Bosons with frustrated hopping on the anisotropic triangular lattice at filling 1/2

Each site of the infinite anisotropic triangular lattice (parallel chains, joined by zigzag bonds) holds any number of bosons, n = b†b. A site has 2 chain bonds and 4 zigzag bonds.
H = Σ_chain K_ij + ½ Σ_zigzag K_ij + Σ u_i, with K_ij = b_i†b_j + h.c. and u = 4n(n − 1).
Bound e, the lowest energy per site at mean density ⟨n⟩ = 1/2.

Bounds and percentage ranges are rounded outwards (lower ends down, upper ends up). Gaps and other percentages come from the printed numbers.

Anderson's bound writes H as a sum of overlapping cluster Hamiltonians h, each at least its lowest level. A chemical potential handles the density: replacing u by v = u + n shifts e by 0.5. Each h conserves N = Σ n, so small N can be diagonalized (levels at or near the minimum are rounded down, to certified floors). For the tail of large N, h is bounded by a sum of one-site floors, since ±K_ij ≤ n_i + n_j.
A chain bond has h = K₁₂ + ¼(v₁ + v₂). On |0, 2⟩, |1, 1⟩, |2, 0⟩ it is [5/2, √2, 0; √2, 1/2, √2; 0, √2, 5/2]. For N = 0…2 the lowest levels are 0, −0.7501, −0.736. For whole n the floor is n² − 1.75n ≥ n − 1.75 on each end, so h ≥ N − 3.5, which is at least −0.5 from N = 3 on.
A zigzag bond has 1/2 times the h of a chain bond.
So e ≥ −0.5 − 0.7501 + 2 × (−0.3751) ≥ −2.001.

Trial states bound e from above. The best Gutzwiller product of one-site states that was found has probabilities P(0), P(1), … ≈ 0.515, 0.471, 0.014, <0.001, … with |⟨b⟩| = 0.61; its phases are optimized over a 2-site cell. From its unrounded amplitudes, on-site energy 0.119 and hopping −0.747 give e ≤ −0.628. Products of clusters of 2 sites, holding 1/2 of the chain bonds, give −0.668. Those of 3 sites, holding 2/3 of the chain bonds, give −0.687. Those of 4 sites, holding 3/4 of the chain bonds, give −0.698.

In the table, a cluster's bonds first have equal weights within a class, each with its share of its ends. Then each u, n and bond gets its own weight. The chemical potential is optimized for every entry. Sectors up to the listed N are certified one by one. Gaps from the reweighted bounds to −0.698 are relative to T = 0.788, the size of the hopping energy in the cluster product.
clusters | sites | N ≤ | states in the largest sector | e ≥ (equal) | e ≥ (reweighted) | gap | seconds
bonds | 2, 2 | 24 | 25 | −2.001 | −2.001 | 165% | 0.3
pairs of adjacent bonds of one class | 3, 3 | 5 | 21 | −1.723 | −1.722 | 130% | 0.1
triangles | 3 | 6 | 28 | −1.060 | −1.046 | 44% | 0.1
two triangles on one bond | 4, 4 | 6 | 84 | −1.107 | −1.041 | 44% | 0.4

Once averaged over the lattice's symmetries, a state has the same ⟨n⟩, ⟨u⟩ and ⟨K⟩ throughout each class, and reweighting exploits that. The optimum of the equally weighted two triangles on one bond has these uncertified averages (leaving out a cluster whose bonds' best weights are nearly 0, where any missing share lies):
part | averages | its best share of the class's u or K
α: 2 sites of degree 2 | ⟨n⟩ = 0.54, ⟨u⟩ = 0.108 | 0.66
β: 2 sites of degree 3 | ⟨n⟩ = 0.46, ⟨u⟩ = 0.020 | 0.33
2 chain bonds α–β | ⟨K⟩ = −0.98 | 1.00
2 zigzag bonds α–β | ⟨K⟩ = −0.62 | 0.52
1 zigzag bond β–β | ⟨K⟩ = 0.51 | 0.47
After reweighting, ⟨u⟩ = 0.026 on sites, ⟨K⟩ = −0.98 on chain bonds and ⟨K⟩ = −0.09 on zigzag bonds. Leaving the weights of n, of u or of the bonds unoptimized gives −1.047, −1.048 or −1.090. With all weights free, also making equivalent sites agree on every P(n) up to n = 4 adds nothing visible. Thus −1.041 ≤ e ≤ −0.698, and the Gutzwiller bound is too high by 8.8% to 53% of T.

With the hopping scaled by s, using reweighted two triangles on one bond:
s | e ≥ | Gutzwiller e ≤ | its largest |⟨b⟩|
1/4 | −0.254 | −0.133 | 0.53
1/2 | −0.513 | −0.282 | 0.56
3/4 | −0.776 | −0.448 | 0.59
5/4 | −1.309 (limited by the tail) | −0.821 | 0.63
3/2 | −1.578 | −1.023 | 0.64
2 | −2.120 (limited by the tail) | −1.449 | 0.66
As e is concave in s, the true hopping energy at s = 1 is at least (−2.12 + 0.698)/1 = −1.422 and at most (−0.698 + 0.254)/0.75 = −0.592.